Temple's inequality for two electrons on a hexagon

The bonds ⟨ij⟩ are 1–2, 1–6, 2–3, 3–4, 4–5, 5–6. An up and a down electron hop with amplitude −t, and have energy U on the same site and V on bonded sites. Enclose the lowest eigenvalue E₀ for
  (a) t = 1; U = −8; V = 2
  (b) t = 1; U = 6; V = −1
  (c) t = 1; U = 3; V = −1

Bounds on energies and overlaps are rounded outwards (lower ones down, upper ones up). Percentages come from the rounded numbers as printed.

(a) Let ψ depend on the particles' sites, in the order named. No off-diagonal element is positive, so by Perron–Frobenius some ground state is nonnegative and has every symmetry. Up to the site permutations (1 2 3 4 5 6) and (1 3)(4 6), and exchanging the electrons, the amplitudes (with their weights) are ψ₁ on [1,1] (6), ψ₂ on [1,2] (12), ψ₃ on [1,3] (12), ψ₄ on [1,4] (6). The weight w counts the configurations that share an amplitude. H is symmetric for the squared norm Σ wψ², and ⟨H⟩ = Σ wψ(Hψ)/Σ wψ². On the amplitudes, H acts as
  (Hψ)₁ = −8ψ₁ − 4ψ₂
  (Hψ)₂ = −2ψ₁ + 2ψ₂ − 2ψ₃
  (Hψ)₃ = −2ψ₂ − 2ψ₄
  (Hψ)₄ = −4ψ₃

Delete row and column 1. What is left maps (2, 4, 5) to (−4, −14, −16), so none of its levels is below the smallest entry-by-entry ratio of the second vector to the first (Barta). By interlacing, the second level of these equations is at least β = −7/2. Then ⟨(H − E₀)(H − β)⟩ ≥ 0 gives E₀ ≥ ⟨H⟩ − σ²/(β − ⟨H⟩), for a state of variance σ² with ⟨H⟩ < β (Temple), while E₀ ≤ ⟨H⟩.

ψ = (4, 1, 0, 0) has Hψ = (−36, −6, −2, 0), and
  ⟨ψ|ψ⟩ = 96 + 12 = 108
  ⟨ψ|Hψ⟩ = −864 − 72 = −936
  ⟨Hψ|Hψ⟩ = 7776 + 432 + 48 = 8256
So ⟨H⟩ = −936/108 = −26/3 ≤ −8.6666 and σ² = 8256/108 − (936/108)² ≈ 1.3333. In terms of the three sums, Temple's bound is (β⟨ψ|Hψ⟩ − ⟨Hψ|Hψ⟩)/(β⟨ψ|ψ⟩ − ⟨ψ|Hψ⟩), so E₀ ≥ [−(7/2)·(−936) − 8256]/[−(7/2)·108 + 936] = −830/93 ≥ −8.9248.

ψ = (16, 3, 1, 0) has Hψ = (−140, −28, −6, −4), and
  ⟨ψ|ψ⟩ = 1536 + 108 + 12 = 1656
  ⟨ψ|Hψ⟩ = −13440 − 1008 − 72 = −14520
  ⟨Hψ|Hψ⟩ = 117600 + 9408 + 432 + 96 = 127536
So ⟨H⟩ = −14520/1656 = −605/69 ≤ −8.7681 and σ² = 127536/1656 − (14520/1656)² ≈ 0.1346. Then E₀ ≥ [−(7/2)·(−14520) − 127536]/[−(7/2)·1656 + 14520] = −6393/727 ≥ −8.7937. This state's squared overlap with the ground state is at least (β − ⟨H⟩)/(β − E₀) (Eckart), and so by the lower bound at least 0.995.

Hence −8.7937 ≤ E₀ ≤ −8.7681, a gap of 3.3% of the trial energy's depth below the best unsymmetrized configuration (at −8). Numerically (uncertified) E₀ ≈ −8.7789, so the lower bound has 58% of the slack.

(b) Now
  (Hψ)₁ = 6ψ₁ − 4ψ₂
  (Hψ)₂ = −2ψ₁ − ψ₂ − 2ψ₃
  (Hψ)₃ = −2ψ₂ − 2ψ₄
  (Hψ)₄ = −4ψ₃

Delete row and column 3. What is left maps (1, 2, 1) to (−2, −4, 0), so β = −2.

ψ = (1, 3, 3, 3) has Hψ = (−6, −11, −12, −12), and
  ⟨ψ|ψ⟩ = 6 + 108 + 108 + 54 = 276
  ⟨ψ|Hψ⟩ = −36 − 396 − 432 − 216 = −1080
  ⟨Hψ|Hψ⟩ = 216 + 1452 + 1728 + 864 = 4260
So ⟨H⟩ = −1080/276 = −90/23 ≤ −3.9130 and σ² = 4260/276 − (1080/276)² ≈ 0.1229. Then E₀ ≥ [−2·(−1080) − 4260]/[−2·276 + 1080] = −175/44 ≥ −3.9773.

ψ = (6, 15, 16, 16) has Hψ = (−24, −59, −62, −64), and
  ⟨ψ|ψ⟩ = 216 + 2700 + 3072 + 1536 = 7524
  ⟨ψ|Hψ⟩ = −864 − 10620 − 11904 − 6144 = −29532
  ⟨Hψ|Hψ⟩ = 3456 + 41772 + 46128 + 24576 = 115932
So ⟨H⟩ = −29532/7524 = −2461/627 ≤ −3.9250 and σ² = 115932/7524 − (29532/7524)² ≈ 0.0024. Then E₀ ≥ [−2·(−29532) − 115932]/[−2·7524 + 29532] = −4739/1207 ≥ −3.9263. This state's squared overlap with the ground state is at least 0.999.

Hence −3.9263 ≤ E₀ ≤ −3.9250, a gap of 0.044% of the trial energy's depth below the best unsymmetrized configuration (at −1). Numerically E₀ ≈ −3.92538, so the lower bound has 71% of the slack.

(c) Now
  (Hψ)₁ = 3ψ₁ − 4ψ₂
  (Hψ)₂ = −2ψ₁ − ψ₂ − 2ψ₃
  (Hψ)₃ = −2ψ₂ − 2ψ₄
  (Hψ)₄ = −4ψ₃

Delete row and column 3. What is left maps (3, 4, 1) to (−7, −10, 0), so β = −5/2.

ψ = (1, 2, 2, 2) has Hψ = (−5, −8, −8, −8), and
  ⟨ψ|ψ⟩ = 6 + 48 + 48 + 24 = 126
  ⟨ψ|Hψ⟩ = −30 − 192 − 192 − 96 = −510
  ⟨Hψ|Hψ⟩ = 150 + 768 + 768 + 384 = 2070
So ⟨H⟩ = −510/126 = −85/21 ≤ −4.0476 and σ² = 2070/126 − (510/126)² ≈ 0.0454. Then E₀ ≥ [−(5/2)·(−510) − 2070]/[−(5/2)·126 + 510] = −53/13 ≥ −4.0770.

ψ = (9, 16, 15, 15) has Hψ = (−37, −64, −62, −60), and
  ⟨ψ|ψ⟩ = 486 + 3072 + 2700 + 1350 = 7608
  ⟨ψ|Hψ⟩ = −1998 − 12288 − 11160 − 5400 = −30846
  ⟨Hψ|Hψ⟩ = 8214 + 49152 + 46128 + 21600 = 125094
So ⟨H⟩ = −30846/7608 = −5141/1268 ≤ −4.0544 and σ² = 125094/7608 − (30846/7608)² ≈ 0.0041. Then E₀ ≥ [−(5/2)·(−30846) − 125094]/[−(5/2)·7608 + 30846] = −1777/438 ≥ −4.0571. This state's squared overlap with the ground state is at least 0.998.

Hence −4.0571 ≤ E₀ ≤ −4.0544, a gap of 0.088% of the trial energy's depth below the best unsymmetrized configuration (at −1). Numerically E₀ ≈ −4.05502, so the lower bound has 77% of the slack.